Temple's bound with a proved gap for a 12-site piece of the triangular lattice in the Hubbard model

The sites, with one orbital each, lie on a triangular grid:

 1   2
       3   4   5   6
     7   8   9  10
  11  12

The 19 nearest-neighbour bonds are 1–2–3–4–5–6, 7–8–9–10, 11–12, 3–7, 3–8, 4–8, 4–9, 5–9, 5–10, 6–10, 7–11, 7–12 and 8–12. The Hamiltonian is H = −t Σ hᵢⱼ + U Σ nᵢ↑nᵢ↓, where hᵢⱼ = Σσ (c†ᵢσ cⱼσ + h.c.) hops along a bond. Here t = 1 and U = 6, so energies are in units of t.

With five electrons and total spin 1/2, this finite lattice model has 8,580 multiplets, with energies E₀ ≤ E₁ ≤ …. We bound E₀ from both sides, using only products of the Hamiltonian with vectors.

Bounds are rounded outwards: lower ones (including Temple's ρ) down, and upper ones (the mean energies) up. Differences and percentages come from the printed numbers.

Temple's inequality says that a state with mean energy m and variance σ² gives E₀ ≥ m − σ²/(ρ − m), provided that m < ρ ≤ E₁. It follows from ⟨(H − E₀)(H − ρ)⟩ ≥ 0. A Ritz value for E₁ is an upper bound, so it can't serve as ρ. But the repulsion is positive, so no level Eⱼ falls as U grows, and at U = 0 all are known. The one-electron levels are −3.7119, −2.6115, −1.4766, −1.0182, −0.1129, 0.3605, 0.6029, 1, 1.2934, 1.4654, 2.0728 and 2.1360. Listing their occupations from the lowest up, the free doublets begin:

level | occupations | energy
E₀ | 221 | −14.1234
E₁ | 2201 | −13.6650
E₂ | 212 | −12.9885
E₃ | 22001 | −12.7597
E₄–E₅ | 2111 | −12.5301
E₆ | 220001 | −12.2863
E₇ | 2102 | −12.0717
E₈ | 2200001 | −12.0439
E₉ | 122 | −11.8881
E₁₀ | 22000001 | −11.6468
E₁₁–E₁₂ | 21101 | −11.6248
E₁₃–E₁₄ | 1211 | −11.4297

The free E₁ gives ρ = −13.665, but at U = 6 the best trial state has m = −12.324529, which is above it. So start from E₁₃ ≥ −11.430 and raise U in steps, with the start and the steps planned from the numerical low spectrum up to the final U. Eⱼ ≥ x means that at most j levels lie below x, so finding i of them in a window under x leaves at most j − i below the window, there and at all larger U. Residuals verify each value to 10⁻⁴ (0.5 s in all, without the planning).

U | known | eigenvalues found below that | conclusion
0.3 | E₁₃ ≥ −11.430 | −11.4575, −11.4774, −11.4933 | E₁₀ ≥ −11.494
0.85 | E₁₀ ≥ −11.494 | −11.4986, −11.5949, −11.6694, −11.8154 | E₆ ≥ −11.816
1.4 | E₆ ≥ −11.816 | −11.8322, −11.9580, −12.0880 | E₃ ≥ −12.089
2.3 | E₃ ≥ −12.089 | −12.1011 | E₂ ≥ −12.102
4.2 | E₂ ≥ −12.102 | −12.1163 | E₁ ≥ −12.117

So ρ = −12.117 is valid at U = 6, whereas such a chain from E₉ or E₁₀ is estimated to end near −12.45 or −12.33. The trial states are Lanczos vectors grown from the free ground doublet, which has Σ⟨nᵢ↑nᵢ↓⟩ = 0.0002 + 0.0052 + 0.0542 + 0.0412 + 0.0853 + 0.0205 + 0.0784 + 0.0628 + 0.0515 + 2×0.0537 + 0.0253 = 0.5320, and so m ≈ −14.1234 + 6×0.5320. The tridiagonal matrix begins with −10.93, −0.43, 6.72, −1.70, 0.40 on its diagonal and 3.69, 4.28, 7.39, 6.12 beside it. Lehmann's bound is Temple's for the vector of the same Krylov space that makes it highest. Widths are shares of the 1.39 that m gains in all.

Lanczos steps | m ≥ E₀ | σ² | ρ − m | Temple | width | Lehmann | width
0 | −10.930 | 13.6 | −1.187 | no bound | – | no bound | –
1 | −12.094 | 1.66 | −0.023 | no bound | – | no bound | –
2 | −12.189 | 0.291 | 0.072 | −16.3 | 296% | −15.7 | 253%
3 | −12.228 | 0.194 | 0.111 | −13.98 | 126% | −13.27 | 75%
4 | −12.253 | 0.174 | 0.136 | −13.54 | 93% | −12.79 | 39%
6 | −12.293 | 0.124 | 0.176 | −13.00 | 51% | −12.49 | 14%
8 | −12.3150 | 0.0472 | 0.1980 | −12.56 | 18% | −12.390 | 5.4%
10 | −12.322 | 0.0105 | 0.205 | −12.374 | 3.7% | −12.345 | 1.7%
12 | −12.3237 | 0.00297 | 0.2067 | −12.339 | 1.1% | −12.3301 | 0.46%
15 | −12.32439 | 0.000669 | 0.20739 | −12.3277 | 0.24% | −12.3257 | 0.094%
20 | −12.324525 | 0.000022 | 0.207525 | −12.32464 | 0.0083% | −12.324579 | 0.0039%
25 | −12.324529 | 0.00000030 | 0.207529 | −12.324531 | 0.00014% | −12.324531 | 0.00014%

Taking E₀ ≈ −12.324529, after eight steps the upper bound is off by 0.0095 and Temple's by 0.24. The inequality allows the admixed states to sit at ρ, 0.208 above E₀, while their typical excitation energy σ²/(m − E₀) is 0.0472/0.0095 ≈ 5.0. The numerical E₁ ≈ −11.740 in place of ρ would narrow Temple's last bracket by a factor of 2.82. Temple's result is −12.324531 ≤ E₀ ≤ −12.324529. This doublet is nondegenerate, with the next at least 0.207529 higher.